Heisenberg network of six spins with a mode that reaches one spin

With Pauli matrices X, Y, Z, and no cut-off on the quanta, whose energy is the unit,
H = h + a†a + gV(a + a†), g = 2,
h = Z₁ + Z₂ + Z₃ + Z₄ + Z₅ + Z₆ + 0.5(X₁X₂ + Y₁Y₂ + Z₁Z₂ + X₂X₃ + Y₂Y₃ + Z₂Z₃ + X₂X₅ + Y₂Y₅ + Z₂Z₅ + X₂X₆ + Y₂Y₆ + Z₂Z₆ + X₃X₄ + Y₃Y₄ + Z₃Z₄ + X₃X₅ + Y₃Y₅ + Z₃Z₅ + X₃X₆ + Y₃Y₆ + Z₃Z₆ + X₄X₅ + Y₄Y₅ + Z₄Z₅ + X₄X₆ + Y₄Y₆ + Z₄Z₆ + X₅X₆ + Y₅Y₆ + Z₅Z₆),
V = Z₁.
Enclose the lowest energy E.

Bounds, which may include a small safety margin, are rounded outwards (lower ones down, upper ones up). Gaps come from the printed numbers.

h has the lowest level −5.946. With |A|² = A†A, dropping |a + gV|² leaves h − 4V² ≥ −9.946, where
V² = 1.
The bound ignores the commutators
C = [h, V] = i(X₁Y₂ − Y₁X₂),
D = [V, C] = −2(X₁X₂ + Y₁Y₂),
C†C = 2 − 2Z₁Z₂.

Eigenstates have ⟨[H, Va]⟩ = ⟨(C − V)a − gV²⟩ = 0. Adding cg times this and its adjoint turns the square into |a + g(1 − c)V − gcC|², and leaves h − g²[(1 + c²)V² − c(1 − c)D + c²C†C]. Its lowest level, a lower bound on E for any c, is at least −9.838 at c = 0.02, −9.805 at 0.03, −9.778 at 0.05, −9.935 at 0.1 and −10.350 at 0.15 (near the best of eleven values tried, 20 ms in all). For c = 0.05 the operator is
h − 4.01V² + 0.19D − 0.01C†C = −4.03 + Z₁ + Z₂ + Z₃ + Z₄ + Z₅ + Z₆ + 0.12(X₁X₂ + Y₁Y₂) + 0.52Z₁Z₂ + 0.5(X₂X₃ + Y₂Y₃ + Z₂Z₃ + X₂X₅ + Y₂Y₅ + Z₂Z₅ + X₂X₆ + Y₂Y₆ + Z₂Z₆ + X₃X₄ + Y₃Y₄ + Z₃Z₄ + X₃X₅ + Y₃Y₅ + Z₃Z₅ + X₃X₆ + Y₃Y₆ + Z₃Z₆ + X₄X₅ + Y₄Y₅ + Z₄Z₅ + X₄X₆ + Y₄Y₆ + Z₄Z₆ + X₅X₆ + Y₅Y₆ + Z₅Z₆).

The adiabatic bound works with the coordinate q = (a + a†)/2 instead. The zero-point energy of an oscillator of frequency κ gives a†a ≥ (1 − κ²)q² − (1 − κ)/2, and what is left can be minimized at each q. The lowest level of h + 4qV is concave in q, so it lies above its chords, and its slope is at most 4 in size. At q = −2.4, −2, …, 2.4 it is at least −13.526, −11.934, −10.347, −8.768, −7.207, −5.71, −5.946, −7.44, −9.002, −10.583, −12.171, −13.764, −15.358. With κ = 0.05 the worst piece is −5.799 − 3.9825q + 0.9975q² − 0.475, at q ≈ 1.996, so E ≥ −10.250. A finer and wider grid gives −10.249 at κ = 0.05, and a coherent state at q = 2 gives E ≤ −9.763.

Ritz gives −7.394 with 1 quantum, −8.243 with 2, −9.150 with 4, −9.705 with 8 and −9.765005 with 16. From below, E ≥ x if every 64×64 pivot Fₙ = h + n − x − (n + 1)g²VFₙ₊₁⁻¹V is positive, where a completed square shows Fₙ ≥ n/2 for large n. With that and Ritz at 37 quanta, E is in [−9.7650158, −9.7650157] (0.1 s). Relative to the shift from h's level (≈ 3.82) the gaps are 4.7% (square), 0.34% (commutator) and 13% (adiabatic).

uncertified means | h | D | C†C
lowest level at c = 0 | −5.95 | 1.69 | 3.23
at c = 0.05 | −5.82 | 0.45 | 3.12
Ritz state, with ⟨a†a⟩ ≈ 4.0 | −5.80 | 0.33 | 3.11

As g varies, with the lower bounds on the left:
g | square | commutator (c) | adiabatic (κ) | E | coherent state
0.5 | −6.196 | −6.169 (0.15) | −6.467 (0.55) | [−6.157, −6.156] | −6.148
1 | −6.946 | −6.859 (0.1) | −7.267 (0.25) | [−6.837, −6.836] | −6.827
1.5 | −8.196 | −8.073 (0.05) | −8.509 (0.1) | [−8.040, −8.039] | −8.035
2 | −9.946 | −9.778 (0.05) | −10.249 (0.05) | [−9.766, −9.765] | −9.763
3 | −14.946 | −14.758 (0.03) | −15.241 (0.05) | [−14.744, −14.743] | −14.742
4 | −21.946 | −21.762 (0.01) | −22.235 (0) | [−21.735, −21.734] | −21.734